Quantum Max Cut on a graph with 6 vertices and 9 edges, with weights

On 6 qubits, hᵢⱼ = (1 − SWAPᵢⱼ)/2 projects on a singlet. Bound the top eigenvalue λ of Σ w hᵢⱼ over the 9 edges:
w = 3 on 2–4, 5–6
w = 2 on 1–2, 1–4, 2–3, 3–5
w = 1 on 3–4, 4–5, 4–6

Bounds are rounded outwards (lower ones down, upper ones up). Percentages come from the printed bounds, and the share of λ that the matching achieves is rounded down.

Any state's score bounds λ from below. A maximum cut, {1,3,4,6} | {2,5}, misses 1–4, 3–4, 4–6, and scores 13/2 as a product state. Singlets on the matching 1–4, 2–3, 5–6 leave 1/4 on the other edges, and score 7 + 10/4 = 9.5.

From above, a star of d edges has Σh ≤ (d+1)/2, so the positive parts of 2⟨h⟩ − 1 form a fractional matching. Its dual, yᵢ + yⱼ ≥ w with y = 3 on {5}, 2 on {2} and 1 on {1,4} (0 elsewhere), gives λ ≤ (17 + 7)/2 = 12.

Squares of Hermitian operators are nonnegative, and expand by h² = h and {hᵢⱼ, hᵢₖ} = (hᵢⱼ + hᵢₖ − hⱼₖ)/2.
  (5 − 4h₂₃ − 2h₃₅)² = 25 − 20h₂₃ − 12h₃₅ − 4h₂₅, weight 11
  (6 − 3h₃₅ − 5h₅₆)² = 36 − 19.5h₃₅ − 27.5h₅₆ − 7.5h₃₆, weight 16
  (3 − 2(h₁₂ + h₁₄ + h₂₄))² = 9 − 6(h₁₂ + h₁₄ + h₂₄), weight 74
  (3 − 2(h₂₃ + h₂₄ + h₃₄))² = 9 − 6(h₂₃ + h₂₄ + h₃₄), weight 37
  (3 − 2(h₄₅ + h₄₆ + h₅₆))² = 9 − 6(h₄₅ + h₄₆ + h₅₆), weight 37
The weighted sum is ≥ 0, with constant 11×25 + 16×36 + 74×9 + 37×9 + 37×9 = 2183. Dropping non-edges, each coefficient of −h should reach 222w:
  1–2: 74×6 = 444
  1–4: 74×6 = 444
  2–3: 11×20 + 37×6 = 442, short by 2
  2–4: 74×6 + 37×6 = 666
  3–4: 37×6 = 222
  3–5: 11×12 + 16×19.5 = 444
  4–5: 37×6 = 222
  4–6: 37×6 = 222
  5–6: 16×27.5 + 37×6 = 662, short by 4
Since h ≤ 1, λ ≤ (2183 + 6)/222 < 9.8604.

Diagonalization certifies 9.67944 ≤ λ ≤ 9.67945. Measured from the lower end, the stars are 24% off and these squares 1.9%. At level k of a hierarchy, a semidefinite program finds the best sum of squares of degree-k polynomials in Paulis or swaps:
  Pauli level 1 (15 moments): λ ≤ 12.0481, 24% off
  swap level 1 (60 moments): λ ≤ 9.6938, 0.15% off
  Pauli level 2 (60 moments): λ ≤ 9.67945, <0.001% off
  swap level 2 (75 moments, 0.2 s): λ ≤ 9.67945, <0.001% off

Uncertified ⟨h⟩ at swap level 1 (in brackets, the top eigenstate): 0.23 (0.25) on 1–2, 0.95 (1.00) on 1–4, 0.93 (0.96) on 2–3, 0.31 (0.25) on 2–4, 0.24 (0.25) on 3–4, 0.47 (0.44) on 3–5, 0.24 (0.25) on 4–5, 0.28 (0.25) on 4–6, 0.94 (0.96) on 5–6. The relaxation puts 4.040 on the 10 pairs within {2…6}, where a total spin ≥ 1/2 allows (5 − 1)(5 + 3)/8 = 4. That constraint alone gives 9.67945, closing over 99% of the gap.

Total spin 3 scores 0. For each lower total spin S, the top eigenvalue, and its bound from swap level 1 with ⟨hS²⟩ = S(S+1)⟨h⟩ imposed:
  S = 2, irrep [5,1], dimension 6 − 1 = 5: x/2 ≈ 5.409, where x⁴ − 25x³ + 213x² − 717x + 784 = 0; bound 5.410
  S = 1, irrep [4,2], dimension 15 − 6 = 9: 9.170; bound 9.176
  S = 0, irrep [3,3], dimension 20 − 15 = 5: x/2 ≈ 9.679, where x² − 30x + 206 = 0; bound 9.680
Only S = 0 has a bound reaching λ.

By the printed squares alone, the matching achieves 9.5/9.8604 ≥ 96.3% of λ.